Ising model on the star lattice, with J₁, J₂, J₄, W₁, W₂ and h

The infinite star lattice has sites (0,−5), (−5,0), (5,0), (3,1), (1,3), (0,5), repeated with periods (4,4) and (−4,8), with metric R² = x² + xy + y². Each site has a spin σ = ±1, and H = Σ J σᵢσⱼ + Σ W σᵢσⱼσₖ − Σ h σᵢ, counting each pair once, with couplings labelled by symmetry class. W₁ acts on every image of the equilateral triangle (4,−1), (5,0), (3,1) (1/3 per site). W₂ acts on every image of the triangle (5,0), (3,1), (1,3) (2 per site).

class | R² | example | pairs per site
1 | 3 | (5,0) to (3,1) | 1
2 | 4 | (3,1) to (1,3) | 1/2
4 | 25 | (5,0) to (0,5) | 1

Bound the ground-state energy per site, E₀, for (J₁, J₂, J₄, W₁, W₂, h) = (4, 3, 1, −1, −1, 6), (8, 5, −3, −3, 2, 3) and (3, 2, 1, −1, 1, 12).

With spatial averages M = ⟨σ⟩, C = ⟨σᵢσⱼ⟩ and T = ⟨σᵢσⱼσₖ⟩, the energy per site is E = J₁C₁ + (1/2)J₂C₂ + J₄C₄ + (1/3)W₁T₁ + 2W₂T₂ − hM. An inequality that holds in every state of a small cluster can be averaged over all the cluster's symmetry images. That makes it a linear constraint on these moments in any configuration, periodic or not. Below, a, b, c, … are the values on a cluster's sites, in order, and brackets give the classes of their pairs. Each step adds a constraint that the last optimum violates, and minimizes E again. The steps were picked from a wider search, with the final certificate known.

For (4, 3, 1, −1, −1, 6), E = −6M + 4C₁ + (3/2)C₂ + C₄ − (1/3)T₁ − 2T₂. Term by term, E ≥ −89/6 at the moments (M, C₁, C₂, C₄, T₁, T₂) = (1, −1, −1, −1, 1, 1).
On the pair a (5,0), b (3,1) [in class 1], L₁ = ⟨(1−a)(1−b)⟩ = 1 − 2M + C₁ ≥ 0. It was −2 at the last optimum; now linear programming gives E ≥ −53/6 at (0, −1, −1, −1, 1, 1).
On the equilateral triangle a (4,−1), b (5,0), c (3,1) [all pairs in class 1], ⟨(a+b+c)²⟩ = 3 + 6C₁ ≥ 1, as the sum is odd, so L₂ = 1 + 3C₁ ≥ 0. It was −2; now E ≥ −49/6 at (1/3, −1/3, −1, −1, 1, 1).
On (3,1), (1,3) [in class 2], L₃ = ⟨(1−a)(1−b)⟩ = 1 − 2M + C₂ ≥ 0. It was −2/3; now E ≥ −43/6 at (1/3, −1/3, −1/3, −1, 1, 1).
On (5,0), (0,5) [in class 4], L₄ = ⟨(1−a)(1−b)⟩ = 1 − 2M + C₄ ≥ 0. It was −2/3; now E ≥ −13/2 at (1/3, −1/3, −1/3, −1/3, 1, 1).
On (5,0), (3,1), (1,3) [bc in class 2; abc in T₂], ⟨(1−a)(1−b)(1−c) + (1−a)(1+b)(1+c)⟩ = 2 − 2M + 2C₂ − 2T₂, so L₅ = 1 − M + C₂ − T₂ ≥ 0. It was −2/3; now E ≥ −11/2 at (1/3, −1/3, 1/3, −1/3, 1, 1).
On (4,−1), (5,0), (3,1) [all pairs in class 1; abc in T₁], L₆ = ⟨(1−a)(1−b)(1−c)⟩ = 1 − 3M + 3C₁ − T₁ ≥ 0. It was −2; now E ≥ −29/6 at (1/3, −1/3, 1/3, −1/3, −1, 1).
On (5,0), (3,1), (1,3) [ab in class 1; abc in T₂], ⟨(1−a)(1−b)(1−c) + (1+a)(1+b)(1−c)⟩ = 2 − 2M + 2C₁ − 2T₂, so L₇ = 1 − M + C₁ − T₂ ≥ 0. It was −2/3; now E ≥ −9/2 at (1/3, −1/3, −1/3, −1/3, −1, 1/3).
On a (4,−1), b (5,0), c (3,1), d (1,3), add these lines, whose means follow the arrows:
  −(a + b + c) − 2d → −5M
  ab + ac + bc → 3C₁
  2cd → 2C₂
  abc → T₁
  −2(acd + bcd) → −4T₂
Over 2⁴ states the least sum is −3, so L₈ = 3 − 5M + 3C₁ + 2C₂ + T₁ − 4T₂ ≥ 0. It was −8/3; now E ≥ −23/6 at (0, −1/3, −1, −1, 0, 0).
The certificate is E + 23/6 = (1/2)L₃ + (5/6)L₆ + (1/2)L₈ + (1 + C₄), in which no term is negative. From above, a search of periodic cells suggests σ = −1 only at (3,−4), (−1,−3), (4,−1), (7,0), (−4,1), (1,3), (−3,4), (0,5), (5,7), with periods (12,0), (0,12) (18-site cell). Per cell 12 of 18, 9 of 9 and 18 of 18 pairs are antiparallel, which matches the optimum, so E₀ = −23/6.
Relative to the ordering energy (a uniformly random configuration’s energy minus this one’s), 23/6, the gap went 287%, 130%, 113%, 87%, 70%, 43%, 26%, 17%, 0, and dropping one constraint reopens it to 26% (L₆) or 17% (L₈). Dropping just L₃ costs nothing. For general couplings the multipliers are (J₁ + W₁ + 3W₂)/3 on L₂, (J₂ + 2W₂)/2 on L₃, (W₁ + 2W₂ + h − J₂)/2 on L₄, (−2W₁ − 3W₂)/6 on L₆, −W₂/2 on L₈ and (J₂ + 2J₄ − W₁ − 2W₂ − h)/2 on (1 + C₄). Varying h alone, the proof holds for 6 ≤ h ≤ 8. Above 8 the structure is beaten by σ = +1 everywhere, with moments (1, 1, 1, 1, 1, 1).

For (8, 5, −3, −3, 2, 3), E = −3M + 8C₁ + (5/2)C₂ − 3C₄ − T₁ + 4T₂. With L₁ to L₈, E ≥ −73/6 at (0, −1/3, −1, 1, 0, −1).
On the sites of L₅, ⟨(1+a)(1−b)(1−c) + (1+a)(1+b)(1+c)⟩ = 2 + 2M + 2C₂ + 2T₂, so L₉ = 1 + M + C₂ + T₂ ≥ 0. It was −1; now E ≥ −21/2 at (1/3, −1/3, −1/3, 1, −1, −1).
On the sites of L₈, add:
  ab → C₁
  acd + bcd → 2T₂
Over 2⁴ states the least sum is −1, so L₁₀ = 1 + C₁ + 2T₂ ≥ 0. It was −4/3; now E ≥ −161/18 at (1/9, −1/3, −7/9, 1, −1/3, −1/3).
On a (5,0), b (0,5), c (1,3), d (3,1) [bc, da in class 1; cd in 2; ab in 4], one of a = b, b ≠ c, c ≠ d, d ≠ a must fail. Their failure rates obey (1 − C₄)/2 + 2(1 + C₁)/2 + (1 + C₂)/2 ≥ 1, or L₁₁ = 2 + 2C₁ + C₂ − C₄ ≥ 0. It was −4/9; now E ≥ −115/14 at (1/7, −1/7, −5/7, 1, 1/7, −3/7).
On a (1,−4), b (−4,1), c (3,1), d (−4,3), e (1,3), add:
  2bd + ce → 3C₂
  −ab − 2de → −3C₄
  ac − be → 0, in a further class 7, with R² = 39
Over 2⁵ states the least sum is −4, so L₁₂ = 4 + 3C₂ − 3C₄ ≥ 0. It was −8/7; now E ≥ −47/6 at (1/3, −1/3, −1/3, 1, −1, −1/3).
On a (4,−1), b (5,0), c (3,1), d (1,3), e (0,5), add:
  c → M
  ab + bc + de → 3C₁
  −2be → −2C₄
  ad − ce → 0, in a further class 3, with R² = 13
  abc → T₁
  acd + bcd → 2T₂
Over 2⁵ states the least sum is −3, so L₁₃ = 3 + M + 3C₁ − 2C₄ + T₁ + 2T₂ ≥ 0. It was −4/3, but (−1/3, −1/3, −1/3, 1, 1, −1/3) still reaches −47/6.
On a (5,0), b (3,1), c (1,3), d (0,5), add:
  2(b + c) + a + d → 6M
  2(ab + cd) → 4C₁
  2bc → 2C₂
  −2ad → −2C₄
  abc + bcd → 2T₂
Over 2⁴ states the least sum is −4, so L₁₄ = 2 + 3M + 2C₁ + C₂ − C₄ + T₂ ≥ 0. It was −4/3; now E ≥ −137/18 at (1/9, −1/3, −7/9, 5/9, −1/3, −1/3).
The certificate is E + 137/18 = (1/2)L₂ + (5/4)L₆ + (5/3)L₁₀ + (7/9)L₁₂ + (1/4)L₁₃ + (1/6)L₁₄. Take σ = −1 only where 8x + y ≡ 1, 4, 5, 17, 28, 31, 32, 35 mod 36 (18-site cell). Per cell 12 of 18, 8 of 9 and 4 of 18 pairs are antiparallel, which matches the optimum, so E₀ = −137/18.
Relative to the ordering energy, 137/18, the gap went 60%, 38%, 18%, 7.9%, 2.9%, 2.9%, 0, and dropping one constraint reopens it to 29% (L₆), 8.8% (L₁₀), 7.9% (L₁₂), 2.9% (L₁₃) or 2.9% (L₁₄). Dropping just L₂ costs nothing. As T₁ = −1/3 + (3/2)L₂ − L₆ + (1/2)L₁₀ + (1/3)L₁₂ − L₁₄, any configuration within ε of E₀ has −1/3 − 6ε ≤ T₁ ≤ −1/3 + 3ε.

For (3, 2, 1, −1, 1, 12), E = −12M + 3C₁ + C₂ + C₄ − (1/3)T₁ + 2T₂. With L₁ to L₁₄, E ≥ −28/3 at (1, 1, 1, 1, 1, −1).
On the sites of L₇, ⟨(1−a)(1+b)(1−c) + (1+a)(1−b)(1−c)⟩ = 2 − 2M − 2C₁ + 2T₂, so L₁₅ = 1 − M − C₁ + T₂ ≥ 0. It was −2; now E ≥ −41/6 at (1/2, 0, 0, 0, −1/2, −1/2).
On a (0,−5), b (5,−5), c (1,−4), d (3,−4), e (−1,−3), f (4,−3), g (−3,−1), k (4,−1), l (−5,0), m (5,0), o (−4,1), p (3,1), r (−4,3), s (1,3), t (−3,4), u (−1,4), v (−5,5), w (0,5), add:
  −2(c + d + e + f + g + k + o + p + r + s + t + u) − 7(a + b + l + m + v + w) → −66M
  −(ce + df + go + kp + rt + su) → −6C₁
  −7(cd + eg + fk + or + ps + tu) → −42C₂
  3(ab + al + bm + lv + mw + vw) → 18C₄
  ace + bdf + glo + kmp + rtv + suw → 6T₁
  6(acd + aeg + bcd + bfk + egl + fkm + lor + mps + orv + psw + tuv + tuw) + 3(cde + cdf + ceg + dfk + ego + fkp + gor + kps + ort + psu + rtu + stu) → 108T₂
Over 2¹⁸ states the least sum is −78, so L₁₆ = 13 − 11M − C₁ − 7C₂ + 3C₄ + T₁ + 18T₂ ≥ 0. It was −2; now E ≥ −20/3 at (5/9, 1/9, 1/9, 1/9, −1/3, −1/3).
The certificate is E + 20/3 = (7/3)L₁ + (19/12)L₃ + (3/4)L₄ + (5/12)L₆ + (1/2)L₁₅ + (1/12)L₁₆. Take σ = −1 only where 8x + y ≡ 1, 11 mod 18 (18-site cell). Per cell 8 of 18, 4 of 9 and 8 of 18 pairs are antiparallel, which matches the optimum, so E₀ = −20/3.
Relative to the ordering energy, 20/3, the gap went 40%, 2.5%, 0, and dropping one constraint reopens it to 15% (L₁), 18% (L₃), 15% (L₄), 9.2% (L₆), 6.7% (L₁₅) or 2.5% (L₁₆). For general couplings the multipliers are (4W₁ + 5h − J₁ − 5J₂ − 10J₄ − 12W₂)/9 on L₁, (14J₁ + 25J₂ + 14J₄ + 7W₁ + 42W₂ − 7h)/36 on L₃, (10J₄ + h − 2J₁ − J₂ − W₁ − 6W₂)/12 on L₄, (2J₁ + J₂ + 2J₄ − 11W₁ + 6W₂ − h)/36 on L₆, (h − 2J₁ − J₂ − 2J₄ − W₁ − 2W₂)/2 on L₁₅ and (2J₁ + J₂ + 2J₄ + W₁ + 6W₂ − h)/36 on L₁₆. Varying W₁ alone, the proof holds for −4 ≤ W₁ ≤ 0. Below −4 the structure is beaten by σ = +1 everywhere, with moments (1, 1, 1, 1, 1, 1).

The searches whose results were kept took 2 s.